The best order of 9 unequal ions in a linear harmonic trap

9 classical particles move on the x axis: 4 of kind A (charge q = 1, trap energy 1.5x²), 3 of kind B (charge q = 1, trap energy 2x²) and 2 of kind C (charge q = 3, trap energy 2x²). A pair at distance r adds qq′/r. Find the order in the ground state, and enclose its energy E₀.

Bounds, including the cost of other orders, are rounded outwards (lower ones down, upper ones up), and the closest rival's energy down and its slack up. Percentages come from the printed bounds.

Clusters first. Write each trap energy as kx²/2. The k total 32, so Lagrange's identity bounds the trap energy below by Σ_pairs kk′r²/64, and each pair can be minimized alone.
pair | number | energy | best r | minimum
AA | 6 | (9/64)r² + 1/r | 1.526 | 0.9828
AB | 12 | (3/16)r² + 1/r | 1.387 | 1.0817
AC | 8 | (3/16)r² + 3/r | 2 | 2.2500
BB | 3 | (1/4)r² + 1/r | 1.26 | 1.1906
BC | 6 | (1/4)r² + 3/r | 1.817 | 2.4764
CC | 1 | (1/4)r² + 9/r | 2.621 | 5.1512
So E₀ ≥ 60.45. The sum of a triple's three such pair energies has the minimum (certified as below) AAA 3.290 (×4), ABA 3.407 (×18), AAC 5.911 (×12), ABB 3.685 (×12), ABC 6.116 (×24), CAC 10.077 (×4), BBB 3.985 (×1), BBC 6.562 (×6), CBC 10.373 (×3). Each pair lies in 7 triples, and dividing the total by 7 gives E₀ ≥ 64.45. The 126 clusters of 4, divided by 21, give 67.85. The 126 clusters of 5, divided by 35, give 70.66.

In a fixed order each pair energy is convex in x′ − x, so it lies above its tangent at trial positions, a constant force qq′/r². The particles then decouple. With G the net force on one from the others, minimizing kx²/2 − Gx gives E ≥ E_trial − Σ (kx − G)²/(2k) for that whole order. Take CAABBBAAC at −2.16, −1.27, −0.81, −0.39, 0, 0.39, 0.81, 1.27, 2.16. For each later particle, a row gives the distance, the pair energy and the force on that particle.
C₁ | 0.89, 3.3708, 3.787 | 1.35, 2.2222, 1.646 | 1.77, 1.6949, 0.958 | 2.16, 1.3889, 0.643 | 2.55, 1.1765, 0.461 | 2.97, 1.0101, 0.34 | 3.43, 0.8746, 0.255 | 4.32, 2.0833, 0.482
A₂ | 0.46, 2.1739, 4.726 | 0.88, 1.1364, 1.291 | 1.27, 0.7874, 0.62 | 1.66, 0.6024, 0.363 | 2.08, 0.4808, 0.231 | 2.54, 0.3937, 0.155 | 3.43, 0.8746, 0.255
A₃ | 0.42, 2.381, 5.669 | 0.81, 1.2346, 1.524 | 1.2, 0.8333, 0.694 | 1.62, 0.6173, 0.381 | 2.08, 0.4808, 0.231 | 2.97, 1.0101, 0.34
B₄ | 0.39, 2.5641, 6.575 | 0.78, 1.2821, 1.644 | 1.2, 0.8333, 0.694 | 1.66, 0.6024, 0.363 | 2.55, 1.1765, 0.461
B₅ | 0.39, 2.5641, 6.575 | 0.81, 1.2346, 1.524 | 1.27, 0.7874, 0.62 | 2.16, 1.3889, 0.643
B₆ | 0.42, 2.381, 5.669 | 0.88, 1.1364, 1.291 | 1.77, 1.6949, 0.958
A₇ | 0.46, 2.1739, 4.726 | 1.35, 2.2222, 1.646
A₈ | 0.89, 3.3708, 3.787
particle | G | kx | slack
C₁ | −8.572 | −8.64 | 0.00058
A₂ | −3.854 | −3.81 | 0.00032
A₃ | −2.467 | −2.43 | 0.00023
B₄ | −1.819 | −1.56 | 0.0084
B₅ | 0 | 0 | 0
B₆ | 1.819 | 1.56 | 0.0084
A₇ | 2.467 | 2.43 | 0.00023
A₈ | 3.854 | 3.81 | 0.00032
C₉ | 8.572 | 8.64 | 0.00058
The rows' pair energies sum to 13.8213 + 6.4492 + 6.5571 + 6.4584 + 5.975 + 5.2123 + 4.3961 + 3.3708, and the trap adds 26.0778. The minimum for CAABBBAAC is therefore in [78.298, 78.318].

trial for CAABBBAAC | lower | upper | gap/E₀
equal spacing 0.5 from −2, matched to the equilibrium | 12 | 83 | 91%
equilibrium rounded to 0.1 | 77.1 | 78.4 | 1.7%
equilibrium rounded to 0.01 | 78.298 | 78.318 | 0.026%
equilibrium rounded to 0.001 | 78.31604 | 78.31629 | 0.00032%
Measured from the final upper bound, the cluster bounds leave 23%, 18%, 13% and 9.8%.

The closest rival, CAAABBBAC, taken at −2.18, −1.3, −0.85, −0.44, −0.04, 0.35, 0.76, 1.23, 2.13, has the unbalanced forces −0.054, −0.16, 0.062, 0.252, −0.175, 0.12, 0.009, 0.048, −0.102, so it can't go below its energy less its slack, 78.541 − 0.024 = 78.517. Certifying all 636 orders (up to reflection) at their equilibria, in interval arithmetic, took 2.3 s. The table has the lowest 14 and the highest two.
rank | order | spacings | E, at least
1 | CAABBBAAC | 0.89, 0.46, 0.42, 0.39, 0.39, 0.42, 0.46, 0.89 | 78.31626
2 | CAAABBBAC | 0.88, 0.46, 0.41, 0.40, 0.39, 0.41, 0.47, 0.89 | 78.540
3 | CAABBABAC | 0.88, 0.46, 0.42, 0.39, 0.39, 0.40, 0.47, 0.89 | 78.560
4 | CAABABBAC | 0.88, 0.46, 0.42, 0.39, 0.39, 0.41, 0.47, 0.89 | 78.630
5 | CABABABAC | 0.89, 0.47, 0.40, 0.39, 0.39, 0.40, 0.47, 0.89 | 78.808
6 | CABAABBAC | 0.89, 0.46, 0.40, 0.39, 0.39, 0.41, 0.47, 0.89 | 78.882
7 | CAAABBABC | 0.88, 0.45, 0.41, 0.40, 0.39, 0.41, 0.44, 0.91 | 78.985
8 | CAABBAABC | 0.88, 0.46, 0.42, 0.39, 0.39, 0.41, 0.43, 0.91 | 79.012
9 | CAABABABC | 0.88, 0.46, 0.42, 0.39, 0.39, 0.41, 0.43, 0.91 | 79.078
10 | CAAABABBC | 0.88, 0.45, 0.41, 0.39, 0.39, 0.40, 0.44, 0.92 | 79.202
11 | CAAAABBBC | 0.88, 0.45, 0.41, 0.39, 0.39, 0.40, 0.44, 0.92 | 79.252
12 | CABABAABC | 0.89, 0.47, 0.40, 0.39, 0.39, 0.40, 0.43, 0.91 | 79.263
13 | CAABAABBC | 0.88, 0.46, 0.42, 0.39, 0.39, 0.40, 0.44, 0.92 | 79.299
14 | CABAABABC | 0.89, 0.46, 0.40, 0.39, 0.39, 0.41, 0.43, 0.91 | 79.33
635 | BAACCAABB | 0.45, 0.42, 0.59, 0.85, 0.58, 0.39, 0.40, 0.47 | 96.67
636 | BAAACCABB | 0.45, 0.41, 0.40, 0.58, 0.85, 0.58, 0.40, 0.47 | 96.77
The first equilibrium's energy is at most 78.31627. So 78.31626 ≤ E₀ ≤ 78.31627, and the ground state is CAABBBAAC. Any inequivalent order costs at least 0.22 more, about 0.28% of E₀.